One electron on the bare nuclei of C₃HF₃O₂ (SMILES O=CC(=O)C(F)(F)F)

The 9 nuclei of C₃HF₃O₂ are fixed by this idealized Z-matrix, in bohr and degrees:
O1
C2 O1 2.3
C3 C2 2.85 O1 122
O4 C3 2.3 C2 117 O1 180
C5 C3 2.85 C2 115 O1 0
F6 C5 2.55 C3 113 C2 −60
F7 C5 2.6 C3 112 C2 180
F8 C5 2.55 C3 113 C2 60
H9 C2 2.1 O1 124 C3 180
One nonrelativistic electron in ℝ³ has H = −½Δ − Σ Zᵢ/rᵢ in atomic units. We enclose the deepest levels of this ion, C₃HF₃O₂⁶¹⁺.

Bounds are rounded outwards (lower ones down, upper ones up). Percentages come from the printed numbers.

Near a nucleus Z, the other 8 attract by Φ + U₁ + U₂ + …, where the multipole Uₗ has the angular mean square (Mₗrˡ)²/(2l+1), so M₁ is the field. Its 1s level should be near e = −Z²/2 − Φ. Distances are shown rounded, but all sums use them unrounded.
O1: Φ = 6/2.3 + 6/4.51 + 8/6.49 + 6/5.31 + 2×9/5.45 + 9/7.89 + 1/3.89 ≈ 11.002, so e ≈ −43.002. The fields, 1.1 from C2, 0.30 from F6, 0.30 from F8, 0.29 from C3 and 4 more, combine to M₁ = 2.15; M₂ = 0.532 and M₃ = 0.216.
O4: Φ = 8/6.49 + 6/4.40 + 6/2.3 + 6/4.64 + 2×9/6.38 + 9/5.27 + 1/4.75 ≈ 11.236, so e ≈ −43.236. The fields, 1.1 from C3, 0.32 from F7, 0.31 from C2, 0.28 from C5 and 4 more, combine to M₁ = 2.40; M₂ = 0.634 and M₃ = 0.223.
F6 and F8: Φ = 8/5.45 + 6/5.62 + 6/4.51 + 8/6.38 + 6/2.55 + 9/4.12 + 9/4.07 + 1/7.56 ≈ 12.003, so e ≈ −52.503. The fields at F6, 0.92 from C5, 0.54 from F8, 0.53 from F7, 0.30 from C3 and 4 more, combine to M₁ = 2.38; M₂ = 0.507 and M₃ = 0.144.
F7: Φ = 8/7.89 + 6/7.09 + 6/4.52 + 8/5.27 + 6/2.6 + 2×9/4.12 + 1/8.68 ≈ 11.496, so e ≈ −51.996. The fields, 0.89 from C5, 0.53 from F6, 0.53 from F8, 0.29 from C3 and 4 more, combine to M₁ = 2.37; M₂ = 0.516 and M₃ = 0.140.

Cutting space into disjoint balls and their exterior, with Neumann conditions, lowers every level. For a nucleus alone in a ball of radius d, the slopes of hydrogen's regular s and p solutions at Zd give floors, in units of Z²: F (d = 1) has its first two levels above −0.501×81 and −0.149×81; O (d = 0.7) has its first two levels above −0.503×64 and −0.181×64; C (d = 0.7) has no level under −0.522×36; H (d = 0.6) has no level under −2.557. In C5's ball the others attract by at most Σ Z/(distance − 0.7) ≈ 8/4.61 + 6/4.11 + 6/2.15 + 8/3.94 + 2×9/1.85 + 9/1.9 + 1/5.96, which rounds up to 22.7. The exterior's potential is harmonic, so it is lowest on some ball's surface. For each ball, here are that attraction, the floors under its first two levels, and the floor under the potential on its surface.
ball | others | first | second | surface
O1 | 13.4 | −45.6 | −25.0 | −24.9
C2 | 17.2 | −36.0 | – | −25.8
C3 | 20.1 | −38.9 | – | −28.7
O4 | 13.7 | −45.9 | −25.3 | −25.2
C5 | 22.7 | −41.5 | – | −31.3
F6, F8 | 16.2 | −56.8 | −28.3 | −25.2
F7 | 15.4 | −56.0 | −27.5 | −24.4
H9 | 14.8 | −17.4 | – | −16.5
So at most 5 levels lie under ρ = −41.5, set by C5's first level, and the ground energy is at least −56.8, against −1922 for the united atom. The balls tried give no ρ a full hartree above the 1s levels of C, so those aren't enclosed.

With that count, Temple's lower bound lies about σ²/(−41.5 − e) under the energy of a trial function with variance σ². A plain 1s has σ² ≈ M₁²/Z² + 9M₂²/2Z⁴ + 45M₃²/Z⁶. The factor 1 + Σ Uₗ(1/(lZ²) + r/((l+1)Z)), over l ≤ L, cancels those multipoles and gains about 9M₁²/4Z⁴ + 15M₂²/2Z⁶ + 525M₃²/8Z⁸.
O1: σ² ≈ 2.15²/64 + 0.532²/910 + 0.216²/5825 ≈ 0.073, and with every remainder bounded it is at most 0.073, costing 0.073/1.50 = 0.049. Polarizing gains 0.0025 + 8.1×10⁻⁶ + 1.8×10⁻⁷, and leaves σ² ≤ 0.00050, 6.1×10⁻⁵, 5.0×10⁻⁵ for L = 1, 2, 3.
O4: σ² ≈ 2.40²/64 + 0.634²/910 + 0.223²/5825 ≈ 0.090, and with every remainder bounded it is at most 0.091, costing 0.091/1.74 = 0.052. Polarizing gains 0.0032 + 1.2×10⁻⁵ + 1.9×10⁻⁷, and leaves σ² ≤ 0.00077, 9.3×10⁻⁵, 7.9×10⁻⁵ for L = 1, 2, 3.
F6 and F8: σ² ≈ 2.38²/81 + 0.507²/1458 + 0.144²/11810 ≈ 0.070, and with every remainder bounded it is at most 0.071, costing 0.071/11.0 = 0.0065. Polarizing gains 0.0019 + 3.6×10⁻⁶ + 3.2×10⁻⁸, and leaves σ² ≤ 0.00030, 3.1×10⁻⁵, 2.9×10⁻⁵ for L = 1, 2, 3.
F7: σ² ≈ 2.37²/81 + 0.516²/1458 + 0.140²/11810 ≈ 0.070, and with every remainder bounded it is at most 0.070, costing 0.070/10.5 = 0.0067. Polarizing gains 0.0019 + 3.8×10⁻⁶ + 3.0×10⁻⁸, and leaves σ² ≤ 0.00031, 3.1×10⁻⁵, 2.8×10⁻⁵ for L = 1, 2, 3.

Lehmann's method treats the 5 functions together: if (H−λ)(H−ρ) is negative on the span of m of them, m levels lie between λ and ρ. Terms between sites are bounded by Cauchy–Schwarz. This and Ritz's upper bounds take 0.7 s of interval arithmetic. The table has each level's enclosure without polarization, its widths before rounding as L grows, and the best enclosure.
level | near | L=0 | widths at L=1, 2, 3 | best | width/Φ
1 | F6/F8 | [−52.5091, −52.5026] | 3×10⁻⁵, 2×10⁻⁶, 2×10⁻⁶ | [−52.504606, −52.504603] | 2×10⁻⁵%
2 | F6/F8 | [−52.5091, −52.5026] | 3×10⁻⁵, 2×10⁻⁶, 2×10⁻⁶ | [−52.504606, −52.504603] | 2×10⁻⁵%
3 | F7 | [−52.0031, −51.9964] | 3×10⁻⁵, 3×10⁻⁶, 2×10⁻⁶ | [−51.998359, −51.998356] | 3×10⁻⁵%
4 | O4 | [−43.289, −43.236] | 0.0004, 5×10⁻⁵, 4×10⁻⁵ | [−43.23926, −43.23921] | 0.0004%
5 | O1 | [−43.051, −43.001] | 0.0003, 4×10⁻⁵, 3×10⁻⁵ | [−43.00452, −43.00448] | 0.0004%

F6 and F8, 4.07 apart, have an element of H − e of at most 2×10⁻⁹ between their functions. Levels 1 and 2 aren't resolved, and differ by at most 3.0×10⁻⁶. The F levels spread over at least 0.506, from F6/F8 up to F7. The O levels spread over at least 0.234, from O4 up to O1. To more digits O4's e is in [−43.2360360, −43.2360359], so level 4 lies between 0.00317 and 0.00323 below it. The balls' −56.8 was 8.2% too low.